Ground state of 25 particles with the inverse-cube repulsion 1/r³ on a prolate spheroid

25 identical classical particles lie on the spheroid ρ² + (z/3)² = 1 (ρ is the distance from the z axis). Each of the 300 pairs adds v = 1/r³, with r the straight-line distance. Enclose the lowest energy E₀ over all configurations.

Bounds are rounded outwards (lower ones down, upper ones up). Gaps come from the printed bounds.

The tangent in r² at r = 4.33 gives v ≥ 0.030794 − 0.00098549r² (rounded outwards). All points lie in a ball of squared radius 9, so Σ_pairs r² ≤ 5625, and E₀ ≥ 3.6. A regular 25-gon at ρ = 1 has the distances 0.251, 0.497, 0.736, 0.964, 1.176, 1.369, 1.541, 1.689, 1.81, 1.902, 1.965, 1.996. Unrounded, they give v = 63.5, 8.13, 2.51, 1.12, 0.616, 0.390, 0.273, 0.208, 0.169, 0.145, 0.132, 0.126, so E₀ ≤ 1933.

The best of 600 numerical descents (point group C2), with its particles grouped by place on the meridian, and with distances and energies from the unrounded positions:
particles | ρ | z | azimuths φ (°) | nearest r | Σv within
1 | 0.051 | 2.996 | 202 | 1.035 | 0
3 | 0.67 to 0.69 | 2.16 to 2.22 | 3 101 267 | 1.019 | 2.290
1 | 0.787 | 1.85 | 185 | 1.02 | 0
4 | 0.91 to 0.94 | 0.99 to 1.23 | 43 119 251 322 | 1.09 to 1.14 | 2.557
1 | 0.972 | 0.7 | 185 | 1.09 | 0
5 | 0.998 | −0.25 to 0.25 | 0 78 144 222 291 | 1.12 to 1.16 | 3.649
1 | 0.972 | −0.7 | 37 | 1.09 | 0
4 | 0.91 to 0.94 | −1.23 to −0.99 | 103 179 260 331 | 1.09 to 1.14 | 2.557
1 | 0.787 | −1.85 | 37 | 1.02 | 0
3 | 0.67 to 0.69 | −2.22 to −2.16 | 121 219 315 | 1.019 | 2.290
1 | 0.051 | −2.996 | 20 | 1.035 | 0
Pairs between rows add 50.646. The total, verified and rounded up, gives E₀ ≤ 63.99.

Let K(x, x′) = Σ_m K_m(s, s′) cos m(φ − φ′), s being the place on the meridian. If each K_m is a positive semidefinite form in a few functions of s, then Σ_ij K, with i = j included, is a sum of squares. Subtracting it and sharing the one-body terms among the pairs gives E₀ ≥ 300 min [v − 2K(x, x′) + W(x) + W(x′)] with W = −K(x, x)/24. With functions adapted to the trial configuration above, a semidefinite program picks K at sampled positions, and the minimum is then bounded rigorously on small cells that cover all positions. Its dual, the relaxed optimum, is a pair distribution that no configuration need have. The table gives its (uncertified) particle count and mean z in zones cut midway between the rows above. Gaps are relative to 25a|v′(a)| = 57.9, with a = 1.09 the median nearest distance.
functions for m = 0, 1, … | relaxed optimum | lower bound | gap | seconds
6 3 1 | 2.59 at 2.97, 1.16 at 2.28, 1.52 at 1.71, 3.23 at 1.2, 3.33 at 0.62, 1.39 at ≈0, 3.31 at −0.62, 2.89 at −1.18, 1.94 at −1.67, 1.06 at −2.3, 2.58 at −2.97 | 38.4 | 44% | 3.8
8 6 3 1 | 1.53 at 2.98, 2.03 at 2.18, 1.98 at 1.73, 2.24 at 1.29, 2.47 at 0.63, 4.48 at ≈0, 2.48 at −0.63, 2.46 at −1.3, 1.65 at −1.73, 2.17 at −2.17, 1.51 at −2.98 | 52.4 | 20% | 4.8
11 9 7 5 2 | 1.06 at 2.98, 2.37 at 2.2, 1.75 at 1.89, 3.35 at 1.14, 1.94 at 0.66, 4.05 at ≈0, 1.9 at −0.65, 3.42 at −1.14, 1.72 at −1.89, 2.38 at −2.2, 1.06 at −2.98 | 61.92 | 3.6% | 5.5
13 12 12 10 8 5 3 | 0.99 at 3, 2.99 at 2.23, 0.9 at 1.72, 4.12 at 1.17, 0.83 at 0.61, 5.33 at ≈0, 0.87 at −0.61, 4.05 at −1.17, 0.93 at −1.71, 3 at −2.23, 0.99 at −3 | 63.16 | 1.4% | 14
13 12 12 12 11 8 6 3 | 0.99 at 3, 2.92 at 2.23, 1.12 at 1.72, 4.03 at 1.15, 0.56 at 0.7, 5.67 at 0.01, 0.64 at −0.66, 4 at −1.14, 1.16 at −1.71, 2.92 at −2.23, 0.99 at −3 | 63.16 | 1.4% | 13

Of the best kernel's gap of 0.83 (with shares from unrounded values), 13% is the trial's Σ_ij K, led by m = 1 (4%). Passing from sampled positions to whole cells loses 41%, and the rest is pairs above the minimum.

The number n of particles with |z| < 3 cos(5π/16) ≈ 1.667 is 15 in the trial and 15.98 in the best kernel's relaxed optimum. Adding up the table's zones by their means would give 14.90, but the cut runs through a zone. Once n is fixed, pairs with two, one or no particles there can have separate minima. For n = 15 a new kernel gives 105 × 0.21041 + 150 × 0.21054 + 45 × 0.21171 ≥ 63.20. One more kernel is made for n = 0 to 14 together and one for n = 16 to 25 together (28 s in all), and each n takes the best bound from any kernel, the earlier ones included:
n | E, at least
0 to 2 | 64.00
3 | 63.92
4 | 63.83
5 | 63.76
6 | 63.68
7 | 63.61
8 | 63.54
9 | 63.47
10 | 63.41
11 | 63.36
12 | 63.30
13 | 63.25
14 | 63.21
15 | 63.20
16 to 17 | 63.19
18 to 20 | 63.18
21 to 24 | 63.17
25 | 63.16
Bounds above 63.99 rule out all but n = 3 to 25 for a ground state. In all, 63.16 ≤ E₀ ≤ 63.99, a gap of 1.4% against the tangent's 104%.